Is there a complete gap above band 6 of a simple cubic lattice with space group Pm3̄n?

An atom in the infinite continuum has H = −∇² + V with

V = −1.5 (cos 2x + cos 2y + cos 2z) + 1.5 (cos 2x cos y − cos 2x cos z + cyclic).

Lengths are in units of a/2π and energies of (2πħ/a)²/2m, for a cube of side a. Reciprocal vectors G = (h, j, l) have integer entries, and |G|² = h² + j² + l². Bound Δ = min E₇(k) − max E₆(k), over the whole Brillouin zone of the primitive cell. “+ cyclic” adds the two images, under x → y → z → x, of all the terms before it in its sum.

Bounds are rounded outwards (lower ones down, upper ones up), and squared distances are rounded up. Percentages and bounds on Δ come from the printed numbers, unless marked “before rounding” or “by slope”.

Term by term V ≥ −(1.5×3 + 1.5×6) = −13.5, and subdividing the cell proves V ≥ v = −7.51. Treated as separate oscillators (uncertified), the wells give Δ ≈ 0.98.

well at (in units of π) | per primitive cell | V | curvatures κ | quanta √(2κ) | lowest level
(0, 1, 1/2) | 6 | −7.50 | 6.00, 15.0, 15.0 | 3.46, 5.48, 5.48 | −0.29
(0, 0, 0) | 2 | −4.50 | 6.00, 6.00, 6.00 | 3.46, 3.46, 3.46 | 0.69

Symmetry and time reversal leave 1/48 of the zone, a tetrahedron with corners Γ = (0, 0, 0), X = (1/2, 0, 0), M = (1/2, 1/2, 0) and R = (1/2, 1/2, 1/2), where |k|² ≤ 3/4. Plane waves up to a cutoff give upper bounds. On the rest H(k) ≥ d(G) = (|G| − |k|max)² − 7.51. If every d exceeds −0.1, subtracting Σ V|G⟩⟨G|V/(d + 0.1) over them (Schur) gives a lower matrix, whose levels below −0.1 are lower bounds at every k. Where a coarse search puts the edges, the two matrices give:

G² up to | waves | least d | E₆ at M | E₇ at Γ
3 | 27 | (√4 − 0.866)² − 7.51 ≈ −6.2 | ≤ 0.409, no lower bound | ≤ 0.384, no lower bound
6 | 81 | (√8 − 0.866)² − 7.51 ≈ −3.7 | ≤ −0.503, no lower bound | ≤ −0.249, no lower bound
10 | 147 | (√11 − 0.866)² − 7.51 ≈ −1.5 | ≤ −0.758, no lower bound | ≤ −0.400, no lower bound
16 | 257 | (√17 − 0.866)² − 7.51 ≈ 3.1 | [−1.307, −1.008] | [−0.451, −0.421]
22 | 461 | (√24 − 0.866)² − 7.51 ≈ 8.8 | [−1.096, −1.075] | [−0.4329, −0.4265]

With 461 waves, the symmetry points and corners show that Δ ≤ −0.426 + 1.095 = 0.669:

k | levels for V = 0 | lower bands, roughly | E₆ | E₇
Γ | 0, 1 (×6) | −1.75, −1.62, −1.62, −1.08, −1.08 | [−1.095, −1.082] | [−0.433, −0.426]
X | 1/4 (×2), 5/4 (×8) | −1.67, −1.67, −1.44, −1.44, −1.08 | [−1.096, −1.078] | [−0.287, −0.281]
M | 1/2 (×4), 3/2 (×8) | −1.66, −1.50, −1.45, −1.45, −1.40 | [−1.096, −1.075] | [−0.235, −0.231]
R | 3/4 (×8) | −1.45, −1.45, −1.45, −1.44, −1.44 | [−1.463, −1.442] | [−0.276, −0.273]

In between, use that H(k) − |k|² is affine in k. Cut the domain into eight cells and freeze the six lowest states of each centre. Their top Ritz value is at least E₆ and convex in k, so the corners prove E₆ ≤ −0.955:

corners (worst 6 cells) | top Ritz value there
(1/4, 1/4, 1/4), (1/2, 1/4, 1/4), M, (1/2, 1/2, 1/4) | −1.161, −1.195, −0.955, −1.193
(1/4, 1/4, 0), X, (1/2, 1/4, 0), (1/4, 1/4, 1/4) | −1.045, −0.958, −1.043, −1.103
(1/4, 1/4, 1/4), X, (1/2, 1/4, 0), (1/2, 1/4, 1/4) | −1.148, −0.959, −1.016, −1.178
Γ, (1/4, 0, 0), (1/4, 1/4, 0), (1/4, 1/4, 1/4) | −0.962, −1.020, −1.045, −1.104
(1/4, 1/4, 1/4), (1/2, 1/4, 0), M, (1/2, 1/4, 1/4) | −1.147, −1.017, −0.983, −1.178
(1/4, 0, 0), X, (1/4, 1/4, 0), (1/4, 1/4, 1/4) | −1.020, −0.986, −1.045, −1.104

For E₇, cut the domain afresh, and in each cell add to the lower matrix a large multiple of the projector on the centre's six lowest states. That has rank six, so the least eigenvalue μ is still at most E₇. For any point c, μ − |k − c|² is concave in k, so its least value at the corners bounds the whole cell. With rounded entries this gives E₇ ≥ −0.445:

corners (worst 6 cells) | μ there | c | squared distance to c | least difference
Γ, (1/8, 0, 0), (1/8, 1/8, 0), (1/8, 1/8, 1/8) | −0.445, −0.420, −0.401, −0.387 | Γ | 0, 0.016, 0.032, 0.047 | −0.445
(1/8, 0, 0), (1/4, 0, 0), (1/8, 1/8, 0), (1/8, 1/8, 1/8) | −0.420, −0.386, −0.401, −0.388 | (1/8, 0, 0) | 0, 0.016, 0.016, 0.032 | −0.420
(1/8, 1/8, 1/8), (1/4, 0, 0), (1/4, 1/4, 0), (1/4, 1/4, 1/4) | −0.382, −0.408, −0.341, −0.292 | (0.22, 0.03, 0.03) | 0.028, 0.003, 0.051, 0.098 | −0.411
(1/8, 1/8, 0), (1/4, 0, 0), (1/4, 1/4, 0), (1/8, 1/8, 1/8) | −0.399, −0.396, −0.333, −0.387 | (0.18, 0.07, 0.01) | 0.007, 0.010, 0.038, 0.020 | −0.407
(1/4, 0, 0), X, (1/4, 1/4, 0), (1/4, 1/4, 1/4) | −0.396, −0.315, −0.338, −0.302 | (0.25, 0.03, 0.03) | 0.002, 0.065, 0.050, 0.097 | −0.399
(1/4, 1/4, 0), X, M, (1/4, 1/4, 1/4) | −0.334, −0.363, −0.251, −0.303 | (0.44, 0.14, 0.06) | 0.052, 0.027, 0.137, 0.085 | −0.390

Conversely, E₆ ≥ −1.095 at Γ and E₇ ≤ −0.4265 there too, so Δ ≤ 0.6685. The slack is the distance to that, as a share of its size. Now bisect the worst cell repeatedly, each half keeping its parent's bound if that is better. Here the corner values and distances aren't rounded. For comparison, the last column uses only that √(E + 7.51) has slope at most 1 in k, with at least as many cells.

cells | max E₆ ≤ | min E₇ ≥ | Δ ≥ | slack | time | Δ ≥, by slope
1 + 1 | −0.772 | −0.613 | 0.159 | 76% | 0.3 s | −4.038
8 + 8 | −0.955 | −0.445 | 0.510 | 24% | 2.8 s | −1.719
40 + 8 | −1.023 | −0.445 | 0.578 | 14% | 4.8 s | −0.711
200 + 8 | −1.065 | −0.445 | 0.620 | 7.3% | 14 s | −0.109

So 0.620 ≤ Δ ≤ 0.6685, and the gap is complete. Before rounding, the cutoff's uncertainty in the two levels behind the upper bound makes up 40% of this interval. Discarding the cells whose bounds rule them out puts the minimum within 0.22 of Γ, up to symmetry. The oscillator estimate is about 1.5 to 1.6 times the gap.

The same proof at other depths gives:

V scaled by | max E₆ | min E₇ | Δ
0.25 | [1.224, 1.227] | [0.675, 0.676] | [−0.552, −0.548]
0.5 | [0.711, 0.729] | [0.463, 0.466] | [−0.266, −0.245]
0.75 | [−0.111, −0.091] | [0.053, 0.055] | [0.144, 0.166]
1 | [−1.095, −1.065] | [−0.445, −0.4265] | [0.620, 0.6685]

The gap opens between 0.5 and 0.75 times this depth.